Glauber dynamics of the Ising ferromagnet on the honeycomb bilayer

Every site of the honeycomb bilayer (each site has 3 in-plane bonds and 1 interlayer bond) has a spin + or −. A configuration's weight has a factor 5/3 per in-plane bond with equal spins and 3 per interlayer bond with equal spins. At rate 1 each site is redrawn given the rest. Bound the generator's least nonzero decay rate Δ, for all large periodic systems whose sides are multiples of 6 cells.

All bounds and ranges are rounded outwards (lower limits down, upper ones up). The percentage width comes from the printed bounds.

Dobrushin's bound. A one-site difference between two coupled copies heals at rate 1. It spreads to a neighbour no faster than its influence, the total variation by which it changes that neighbour's law. So Δ ≥ 1 − Σ influence. Throughout, outside neighbours are treated as independent, even if shared or adjacent, which only adds cases. A site's law, as one neighbour (the partner) changes, with one row for each value of its odds:
other neighbours | odds +:− without the partner | P(+) if the partner is +, − | influence
in-plane bond:
in-plane ++, interlayer + | 25:3 | 125/134, 5/6 | 20/201
in-plane ++, interlayer − | 25:27 | 125/206, 5/14 | 180/721
in-plane +−, interlayer + | 3:1 | 5/6, 9/14 | 4/21
in-plane +−, interlayer − | 1:3 | 5/14, 1/6 | 4/21
in-plane −−, interlayer + | 27:25 | 9/14, 81/206 | 180/721
in-plane −−, interlayer − | 3:25 | 1/6, 9/134 | 20/201
interlayer bond:
in-plane +++ | 125:27 | 125/134, 125/206 | 2250/6901
in-plane ++− | 5:3 | 5/6, 5/14 | 10/21
in-plane +−− | 3:5 | 9/14, 1/6 | 10/21
in-plane −−− | 27:125 | 81/206, 9/134 | 2250/6901
Here 1 − (3·180/721 + 1·10/21) is about −0.23, so it fails.

Pairs. Minus the generator is a sum H of projectors hₓ = 1 − (conditional average over site x), which commute unless adjacent, so H² ≥ H + Σ{h,h′} over bonds. Also {h,h′} ≥ −c(h + h′), with c the two sites' maximal correlation given the rest. The largest distinct values:
bond | their odds without each other | joint weights | c²
in-plane | 25:27, 25:27 | [[625,405], [405,729]] | 291600²/(1030·1134·1030·1134) = 32400/519841
interlayer | 5:3, 5:3 | [[25,5], [5,9]] | 200²/(30·14·30·14) = 100/441
So the largest c on each bond equals the largest influence, and this gains nothing on Dobrushin.

Clusters. A semidefinite program shares the products in H² among the bonds and the connected sets of k sites, so that each set's Σb{h,h′} + Σah is ≥ 0 for every boundary. Then Δ ≥ 1 − Σa, summed over the sets that contain a site.
k | shapes | boundary cases | Δ ≥ (each a constant) | Δ ≥ (each a depends on the neighbours) | unknowns in the latter | seconds
2 | 2 | 31 | fails (≈ −0.23) | fails (≈ −0.056) | 20 | 0.02
3 | 2 | 187 | fails (≈ −0.13) | fails (≈ −0.024) | 81 | 0.2
4 | 6 | 1097 | fails (≈ −0.043) | 0.0117 | 207 | 8
Without the positive products of non-neighbours, k = 4 gives none.

Upper bound. Δ ≤ ⟨H²⟩/⟨H⟩ for any test function. Take Σεₓuₓ, with u = 1, −1 on +, − and ε of one sign. With dₓ = hₓuₓ, the ratio is 1 + 2Σ_bonds Re(ε*ε′)⟨dd′⟩/Σ_sites |ε|²⟨d²⟩. Each average lies between its extremes over all boundary conditions of a surrounding patch:
patch | ⟨d²⟩ | ⟨dd′⟩ in-plane | ⟨dd′⟩ interlayer | Δ ≤
8 sites (0.02 s) | 0.456 to 0.641 | −0.146 to −0.057 | −0.289 to −0.178 | 0.456
10 sites (0.02 s) | 0.463 to 0.639 | −0.124 to −0.063 | −0.287 to −0.184 | 0.417
14 sites (0.03 s) | 0.477 to 0.631 | −0.11 to −0.071 | −0.284 to −0.197 | 0.351
20 sites (0.5 s) | 0.517 to 0.61 | −0.108 to −0.074 | −0.271 to −0.214 | 0.286
Per cell, the last is 1 + (−12·0.074 − 4·0.214)/(4·0.61). So 0.0117 ≤ Δ ≤ 0.286, a width of 96% of the upper bound.